Beyond T2 with three-electron density matrices: difluorodiazirine (CF₂N₂), (8e, 7o)

The model geometry is C2v, with these bond lengths in Å: each C–F 1.33; each C–N 1.41; N1–N2 1.24. Angle: F1–C–N1 121°. Dihedral: F1–C–N1–N2 about 107°. H is the Coulomb Hamiltonian of 8 electrons in the 7 natural orbitals of a ¹A₁ CASSCF/cc-pVDZ solution, with 15 inner orbitals (8 a₁, 1 a₂, 2 b₁, 4 b₂) kept full. This finite model is defined by its integrals in double precision, and its lower bounds say nothing about the continuum.

Orbitals (C2v labels; main atomic weights):
1 (b₁): mixed; N 2s 68%, N 2p 30%
2 (a₁): σ(C–N); N 2p 64%, C 2p 17%
3 (b₁): σ(C–N); N 2p 53%, C 2p 43%
4 (b₂): mixed; N 2p 94%
5 (a₂): mixed; N 2p 100%
6 (b₁): σ*(C–N); N 2p 46%, C 2p 44%
7 (a₁): σ*(C–N); C 2s 38%, N 2p 27%, C 2p 17%

The determinant Φ with occupations |2222000⟩ lies at −345.5654 hartree. E is H's lowest singlet eigenvalue, in millihartree (mEh) from there, and −E will be called the correlation energy. How much of the gap that the two-electron conditions leave do the four three-electron conditions close, and which of them matter?

Energy bounds are rounded outwards (lower ones down, upper ones up). The gaps and percentages that follow come from the printed numbers, except the last sentence's shares, which are rounded to add up to 100%.

⟨H⟩ is linear in the one- and two-electron density matrices (the moments), so its minimum under conditions that every state obeys is a lower bound, here certified in interval arithmetic. The minimizing moments are called the optimum. With annihilators a, occupations n = a†a and their total N, ⟨B†B⟩ ≥ 0 for any linear combination B of monomials aa (D), a†a† (Q) or a†a (G). For aaa (T1) or a†aa (T2), the three-electron terms cancel in ⟨B†B + BB†⟩ ≥ 0. The moments are spin-invariant, and obey the sum rules ⟨X(N − 8)⟩ = ⟨XS_z⟩ = 0 for X = 1 or a†a.

Full CI (139 ¹A₁ functions) gives a state Ψ with the leading weights |2222000⟩ 0.924, |2220200⟩ 0.034, |2112011⟩ 0.011, |2202020⟩ 0.011, |2121110⟩ 0.0051, |2211101⟩ 0.0040. Ψ proves E ≤ −107.4282 and is numerically exact, so a lower bound's gap to that is its own slack. With two-electron moments alone:
conditions | E ≥ | gap | gap over −E | seconds
DQG | −116.13 | 8.7018 | 8.1% | 0.3
DQG+T1 | −111.57 | 4.1418 | 3.9% | 0.4
DQG+T1+T2 | −107.963 | 0.5348 | 0.50% | 1.8

T1 and T2 each ask only that a sum of two squares be positive. With three-electron moments as further unknowns, each square can be held positive alone: ⟨B†B⟩ ≥ 0 for B of type aaa (D3) and a†a†a† (Q3), which add up to T1, and a†aa (E3) and a†a†a (F3), which add up to T2. The sum rules, now also with X = a†a†aa, tie the 56 electron triples to the 28 pairs. The unknowns grow from 203 to 2,011, and the new conditions are matrices of these sizes, by spatial symmetry.
operators | a₁ | a₂ | b₁ | b₂
D3, Q3, spin 1/2 | 30 | 26 | 30 | 26
D3, Q3, spin 3/2 | 9 | 10 | 6 | 10
E3, F3, spin 1/2 | 92 | 79 | 93 | 79
E3, F3, spin 3/2 | 39 | 36 | 36 | 36

Each line below adds some of them to DQG+T1+T2. An eigenvalue is the least value of a condition's mean square over B with coefficients of norm 1, and the last column has those below −10⁻⁵ of the conditions left out, at the optimum found. That optimum is uncertified. Its three-electron moments do not enter ⟨H⟩ and need not be unique, so one violated inequality can sometimes be mended at no cost, even where the whole condition cannot.
added | E ≥ | gap over −E | share of the DQG+T1+T2 gap closed | seconds | eigenvalues
D3 and Q3 | −107.962 | 0.50% | 0.2% | 15 | E3 −0.0038, F3 −0.0040
E3 | −107.6166 | 0.18% | 65% | 19 | Q3 −0.00054, F3 −0.00091
F3 | −107.5141 | 0.080% | 84% | 19 | D3 −0.00030, Q3 −0.00001, E3 −0.00059
E3 and F3 | −107.4635 | 0.033% | 93% | 22 | Q3 −0.00001
all four | −107.4620 | 0.031% | 94% | 24 | –

With D3 and Q3, the optimum violates F3, for example on orbitals 3 [σ(C–N)], 4 [mixed] and 6 [σ*(C–N)]. Take B₁ = a†₄↑a†₆↑a₃↑ and B₂ = a†₃↓a†₄↑a₆↓.
rounded mean of | Ψ | optimum
B₁†B₁ = n₃↑(1−n₄↑)(1−n₆↑) = n₃↑ − n₃↑n₄↑ − n₃↑n₆↑ + n₃↑n₄↑n₆↑ | 0.0378 | 0.0380
B₂†B₂ = (1−n₃↓)(1−n₄↑)n₆↓ | 0.0006 | 0.0003
B₁†B₂ = −(1−n₄↑)a†₃↑a†₃↓a₆↓a₆↑ | 0.0038 | 0.0051
In the last column the cross term's size exceeds the Cauchy–Schwarz limit √(0.0380×0.0003) = 0.0034. For B = B₁ − 6B₂, ⟨B†B⟩ = 0.0380 + 36×0.0003 − 12×0.0051 = −0.0124, against 0.0138 in Ψ. T2 lets this pass, because the optimum's ⟨BB†⟩ is about 33, which makes up for it. Imposing this 2×2 block alone gains next to nothing.

With E3, the optimum violates F3, for example on orbitals 1 [mixed] and 2, 3 [σ(C–N)]. Take B₁ = a†₁↑a†₃↑a₂↑ and B₂ = a†₁↑a†₂↓a₃↓.
rounded mean of | Ψ | optimum
B₁†B₁ = (1−n₁↑)n₂↑(1−n₃↑) = n₂↑ − n₁↑n₂↑ − n₂↑n₃↑ + n₁↑n₂↑n₃↑ | 0.00007 | 0.00006
B₂†B₂ = (1−n₁↑)(1−n₂↓)n₃↓ | 0.00006 | 0.00004
B₁†B₂ = (1−n₁↑)a†₂↑a†₂↓a₃↓a₃↑ | 0.00002 | 0.00027
In the last column the cross term's size exceeds the Cauchy–Schwarz limit √(0.00006×0.00004) = 0.00005. For B = B₁ − B₂, ⟨B†B⟩ = 0.00006 + 0.00004 − 2×0.00027 = −0.00044, against 0.00009 in Ψ. T2 lets this pass, because the optimum's ⟨BB†⟩ is about 0.022, which makes up for it. Imposing this 2×2 block alone gains next to nothing.

The optima can be compared with Ψ. In this selection, n with no arrow counts both spins, and S is an orbital's spin.
rounded mean of | Ψ | all four | DQG+T1+T2 | DQG
n₁ | 1.992 | 1.992 | 1.992 | 1.989
n₂ | 1.975 | 1.975 | 1.975 | 1.972
n₃ | 1.958 | 1.958 | 1.957 | 1.951
n₄ | 1.919 | 1.919 | 1.919 | 1.914
n₅ | 0.087 | 0.087 | 0.088 | 0.097
n₆ | 0.042 | 0.042 | 0.042 | 0.048
n₇ | 0.026 | 0.026 | 0.027 | 0.029
a†₅↑a†₅↓a₄↓a₄↑ | −0.183 | −0.183 | −0.183 | −0.186
a†₆↑a†₆↓a₃↓a₃↑ | −0.104 | −0.104 | −0.105 | −0.126
a†₅↑a†₅↓a₁↓a₁↑ | −0.054 | −0.054 | −0.054 | −0.060
S₂·S₃ | −0.007 | −0.007 | −0.007 | −0.003
S₄·S₅ | −0.006 | −0.006 | −0.006 | −0.006

So −107.4620 ≤ E ≤ −107.4282. The three-electron conditions divide the gap by about 0.5348/0.0338 = 16, for 13 times the run time. What is left is the sum of the certificate's squares in Ψ. In the one found, before rounding, F3 holds 57%, E3 holds 39% and Q3 holds 4%.